The monomer–dimer gas on a two-dimensional net with coordination 2 and 3

The infinite net has sites A to E in each cell (r₁,r₂). The bonds are A–B, A–D, A–D(0,−1), B–E, B–E(0,−1), C–D, C–E(−1,0) and their translates, where a bare letter means cell 0. Dimers cover bonds, no two sharing a site, with activity z = 2. Bound the pressure p = lim (ln Z)/N per site.

Bounds are rounded outwards (lower ones down, upper ones up). Gaps and percentages come from the printed numbers.

By Heilmann–Lieb the matching polynomial's roots are real, with squares x ≤ 4(3 − 1) = 8. So p is the mean of g(x) = ½ ln(1 + 2x), whose derivatives alternate in sign. By Godsil, ⟨xᵏ⟩ counts closed walks of length 2k on the tree of self-avoiding paths.

From A or B, the paths of 1, 2, … steps number 3, 6, 10, 18, 34, and the closed walks of 2, 4, … steps 3, 3² + 3×2 = 15, 3³ + 2×3×6 + 3×2² + 10 = 85, then 511 and 3185.
From C, the paths of 1, 2, … steps number 2, 4, 8, 16, 28, and the closed walks of 2, 4, … steps 2, 2² + 2×2 = 8, 2³ + 2×2×4 + 2×2² + 8 = 40, then 224 and 1340.
From D or E, the paths of 1, 2, … steps number 3, 5, 10, 18, 32, and the closed walks of 2, 4, … steps 3, 3² + 2×2 + 1 = 14, 3³ + 2×3×5 + 2×2² + 1² + 10 = 76, then 446 and 2742.
With one ring of 6 bonds per cell, the mean first departs from that on the tree of all non-reversing paths at k = 6: 83826/5 − 12×1/5 = 83814/5.

For k = 0, 1, …, the moments mₖ = ⟨xᵏ⟩ begin 1, 14/5, 66/5, 362/5, 2138/5, 13194/5, 83814/5, 108682. The means of (8 − x)xᵏ begin 26/5, 46/5, 166/5, 758/5, 782, 21738/5.

A Gauss, Radau or Lobatto rule replaces the spectrum by a few weighted nodes with the same moments up to order K, fixing none, one or both ends of x's range as nodes. The others are the roots of a polynomial that is orthogonal under the weight which vanishes at those ends. The rule integrates a Hermite interpolant of g, whose remainder has one sign, so rules with a node at 0 give lower bounds and the others upper bounds.
K = 1: Lobatto gives (13/20) g(0) + (7/20) g(8), so p ≥ 0.495.
   Gauss gives g(14/5), so p ≤ 0.944.
K = 2: Radau gives (67/165) g(0) + (98/165) g(33/7), so p ≥ 0.696.
   Radau gives (338/405) g(23/13) + (67/405) g(8) ≈ 0.6312 + 0.2344, so p ≤ 0.866.
K = 3: Lobatto gives (55/166) g(0) + 0.5806 g(83/23) + (89/1010) g(8) ≈ 0 + 0.611 + 0.125, so p ≥ 0.736.
   Gauss, from the roots of 67x² − 443x + 356, gives 0.60675 g(0.9362) + 0.39325 g(5.676) ≈ 0.3201 + 0.4943, so p ≤ 0.815.
K = 4: Radau, from the roots of 89x² − 755x + 1258, gives (797/3145) g(0) + 0.4667 g(2.278) + 0.2799 g(6.205) ≈ 0 + 0.400 + 0.363, so p ≥ 0.763.
   Radau, from the roots of 275x² − 1509x + 914, gives 0.5249 g(0.6933) + 0.4256 g(4.794) + 0.04949 g(8) ≈ 0.2283 + 0.5021 + 0.0701, so p ≤ 0.801.
K = 5: Lobatto, from the roots of 457x² − 3377x + 4656, gives 0.2232 g(0) + 0.4256 g(1.834) + 0.3231 g(5.556) + 0.02808 g(8) ≈ 0 + 0.3279 + 0.4029 + 0.0398, so p ≥ 0.770.
   Gauss, from the roots of 797x³ − 8217x² + 20892x − 7736, gives 0.41978 g(0.44472) + 0.3687 g(3.350) + 0.21154 g(6.5151) ≈ 0.1335 + 0.3763 + 0.2794, so p ≤ 0.790.
K = 6: Radau, from the roots of 3868x³ − 46895x² + 160913x − 136718, gives 0.1838 g(0) + 0.35241 g(1.2712) + 0.29612 g(4.1458) + 0.16764 g(6.7068) ≈ 0 + 0.22286 + 0.33004 + 0.22365, so p ≥ 0.7765.
   Radau, from the roots of 20788x³ − 192643x² + 425961x − 129722, gives 0.37916 g(0.3613) + 0.35180 g(2.855) + 0.25326 g(6.051) + 0.015784 g(8) ≈ 0.1031 + 0.3348 + 0.3258 + 0.0224, so p ≤ 0.7861.

Gaps are relative to the last row's midpoint, p ≈ 0.781, and some odd K are skipped.
K | p ≥ | p ≤ | gap/p
6 | 0.7765 | 0.7861 | 1.2%
7 | 0.7782 | 0.7832 | 0.64%
8 | 0.7797 | 0.7825 | 0.36%
10 | 0.78068 | 0.78146 | 0.10%
12 | 0.78093 | 0.78117 | 0.031%
14 | 0.781011 | 0.781083 | 0.0092%
16 | 0.781033 | 0.781056 | 0.0029%
These rules and 16 exact moments took 0.1 s. The Mayer series begins 14/5 − 66/5 + 1448/15 − 4276/5 ≈ −769.1, with growing terms. At K = 8, knowing only x ≤ 16 gives p ≤ 0.7829, and having no ceiling p ≤ 0.7832, which multiply the gap by 1.1 and 1.3.

The covered share of the sites is ρ = ⟨zx/(1 + zx)⟩. Its derivatives in x alternate too, and the rules without the top node are Padé approximants. These are the first few.
ρ ≤ 14z/(5 + 14z) ≤ 0.8485
ρ ≥ 98z/(35 + 165z) ≥ 0.5369
ρ ≤ (938z + 1780z²)/(335 + 2215z + 1780z²) ≤ 0.7570
ρ ≥ (1246z + 4696z²)/(445 + 3775z + 6290z²) ≥ 0.6417
ρ ≤ (11158z + 62436z² + 38680z³)/(3985 + 41085z + 104460z² + 38680z³) ≤ 0.7149
K = 16 gives 0.68974 ≤ ρ ≤ 0.68994. The Bethe approximation, which ignores rings, gives p ≈ 0.78086, and that lies 0.022% of p below the lower bound.